Temple and Schur bounds for Fe₃ as a sulfide-bridged linear trimer

Sites 1, 3 are Fe²⁺ (s = 2); site 2 is Fe³⁺ (s = 5/2). H = Σ J Sᵢ·Sⱼ over 3 bonds (model values, cm⁻¹):
J = 130 on 2–3
J = 100 on 1–2
J = 90 on 1–3
Bound E(S), the lowest energy of total spin S, and find the ground state's spin.

Bounds are rounded outwards (lower ones down, upper ones up), and the terms of Schur's sum are rounded up. Errors and differences come from the printed numbers.

With S(…) summing spins, H is H₀ = 130 S₂·S₃ + 100 S₁·S(2,3) plus V = −10 S₁·S₃. If S(2,3) has spin a, H₀ has Kambe's levels ε = 15 a(a+1) + 50 S(S+1) − 1258.75. Also −10 S₁·S₃ ≥ −10×2×2 = −40.

By Weyl, a sector's nth level is at least its nth ε − 40; ρ is this bound for n = 2. Its first Kambe state has ⟨H⟩ = η ≥ E, where each bond of V adds J × projection factors × the dot product of the groups it joins. V's squared elements w to other states follow from 6j symbols, and only nonzero ones are listed. Temple gives E ≥ η − Σw/(ρ − η) if η < ρ. The Schur complement gives E ≥ L if L < ρ and Σ w/(ε − 40 − L) ≤ η − L.

S = 3/2, 4 multiplets: a = 1/2 at ε = −1060, 3/2 at −1015, 5/2 at −940, 7/2 at −835.
  η = −1060 − 10×(−4/3)×(−3/2) = −1080, and ρ = −1055.
  To a = 3/2 at −1015: w = 10²×7 = 700
  Temple: E ≥ −1080 − 700/25 ≥ −1108.00, worse than Weyl's −1100.
  Schur: L = −1096.77 works, as 700/41.77 ≤ 16.759 ≤ 16.77.

S = 1/2, 2 multiplets: a = 3/2 at ε = −1165, 5/2 at −1090.
  η = −1165 − 10×(2/15)×(−9/2) = −1159, and ρ = −1130.
  To a = 5/2 at −1090: w = 10²×36/25 = 144
  Temple: E ≥ −1159 − 144/29 ≥ −1163.97.
  Schur: L = −1163.33 works, as 144/33.33 ≤ 4.321 ≤ 4.33.

Diagonalization certifies −1089.2978 ≤ E(3/2) ≤ −1089.2977. Errors from that upper end, relative to η − E ≈ −1080 + 1089.2977 = 9.2977, with Schur and Ritz keeping the lowest Kambe states exactly:
  Weyl: ≥ −1100 (115%)
  Temple: ≥ −1108.00 (201%)
  1 state: ≥ −1096.77 (80%), ≤ −1080 (100%)
  2 states: ≥ −1089.48 (2.0%), ≤ −1088.97 (3.5%)
  3 states: ≥ −1089.2983 (<0.01%), ≤ −1089.2962 (0.016%)
Second-order perturbation theory, −1080 − 700/45 ≈ −1095.56, is too low by 67% of η − E.

For other spins Weyl gives E(5/2) ≥ −850 from a = 1/2, E(7/2) ≥ −455 from a = 3/2, E(9/2) ≥ 70 from a = 5/2, and no less for the rest. So S = 1/2 is lowest, by between −1089.2978 + 1159 = 69.7022 and −1089.2977 + 1163.33 = 74.0323 cm⁻¹.